A particle in a wavy disc with the harmonics 1 and 3

A hard wall follows (0.6ρ cos t, ρ sin t), with ρ = 1 + 0.3 cos t + 0.1 cos 3t. Bound the lowest eigenvalue λ of the continuum −∇² inside.

Bounds, including those on the sums u and v, are rounded outwards (lower ones down, upper ones up). Percentages come from the printed bounds.

The area is 0.63π, so Faber–Krahn gives λ ≥ 9.179. In polar coordinates, these two sums solve −∇²ψ = k²ψ exactly, for k = 3.14 and 3.35:

u = J₀(3.14r) + 0.95 J₁(3.14r) cos θ − 0.76 J₂(3.14r) cos 2θ + 0.23 J₃(3.14r) cos 3θ
v = J₀(3.35r) + 1.1 J₁(3.35r) cos θ − 0.71 J₂(3.35r) cos 2θ + 0.21 J₃(3.35r) cos 3θ

Along the part of the wall that symmetry doesn't repeat, with each term rounded to three decimals and left out if that gives zero:

t | r, θ | u on the wall | v on the wall
0° | 0.840, 0.0° | −0.114 + 0.437 − 0.352 + 0.056 = 0.027 | −0.191 + 0.446 − 0.340 + 0.058 = −0.027
15° | 0.864, 24.1° | −0.148 + 0.380 − 0.239 + 0.018 = 0.011 | −0.222 + 0.380 − 0.229 + 0.019 = −0.052
30° | 0.908, 43.9° | −0.206 + 0.268 − 0.014 − 0.043 = 0.005 | −0.274 + 0.256 − 0.013 − 0.044 = −0.075
45° | 0.941, 59.0° | −0.245 + 0.174 + 0.174 − 0.069 = 0.034 | −0.308 + 0.158 + 0.162 − 0.070 = −0.058
60° | 0.962, 70.9° | −0.267 + 0.103 + 0.290 − 0.061 = 0.065 | −0.326 + 0.091 + 0.269 − 0.061 = −0.027
75° | 0.985, 80.9° | −0.290 + 0.046 + 0.351 − 0.034 = 0.073 | −0.344 + 0.039 + 0.322 − 0.035 = −0.018
90° | 1.000, 90.0° | −0.304 + 0.369 = 0.065 | −0.355 + 0.337 = −0.018
105° | 0.972, 99.1° | −0.277 − 0.048 + 0.351 + 0.034 = 0.060 | −0.334 − 0.042 + 0.324 + 0.034 = −0.018
120° | 0.871, 109.1° | −0.157 − 0.134 + 0.282 + 0.050 = 0.041 | −0.231 − 0.133 + 0.270 + 0.052 = −0.042
135° | 0.708, 121.0° | 0.098 − 0.270 + 0.143 + 0.038 = 0.009 | 0.017 − 0.298 + 0.142 + 0.040 = −0.099
150° | 0.534, 136.1° | 0.412 − 0.394 − 0.008 + 0.013 = 0.023 | 0.347 − 0.461 − 0.008 + 0.014 = −0.108
165° | 0.406, 155.9° | 0.633 − 0.448 − 0.090 − 0.003 = 0.092 | 0.588 − 0.537 − 0.094 − 0.003 = −0.046
180° | 0.360, 180.0° | 0.705 − 0.456 − 0.109 − 0.006 = 0.134 | 0.668 − 0.550 − 0.114 − 0.007 = −0.003

A fine grid with a bound on the second derivative proves u ≥ 0.0030 and v ≤ −0.0026 on the whole wall. As v(0) = 1, a nodal domain of v lies inside, so λ ≤ 3.35² = 11.2225. If u were negative somewhere inside, that nodal domain would have the level 3.14², and so by Faber–Krahn an area of at least 0.5865π. For r ≤ 0.25, |Jₘ(x)| ≤ (x/2)ᵐ/m! gives u ≥ J₀(0.785) − 0.434 > 0. The remaining area 0.5675π is too small. So u is positive, and by Barta λ ≥ 3.14² = 9.8596. Linear programs for the coefficients, which must leave a margin for the gaps in the grid, give:

highest order | lower | upper | gap/upper | time
0 | 5.78 | none found | – | 0.2 s
1 | 5.7 | 14.2 | 60% | 0.2 s
2 | 9.4 | 11.2 | 16% | 0.3 s
4 | 10.19 | 10.72 | 4.9% | 0.4 s
7 | 10.30 | 10.58 | 2.6% | 0.5 s
11 | 10.38 | 10.50 | 1.1% | 0.9 s
17 | 10.401 | 10.475 | 0.71% | 1.1 s

The best lower bound, 10.401, beats Faber–Krahn by 13%.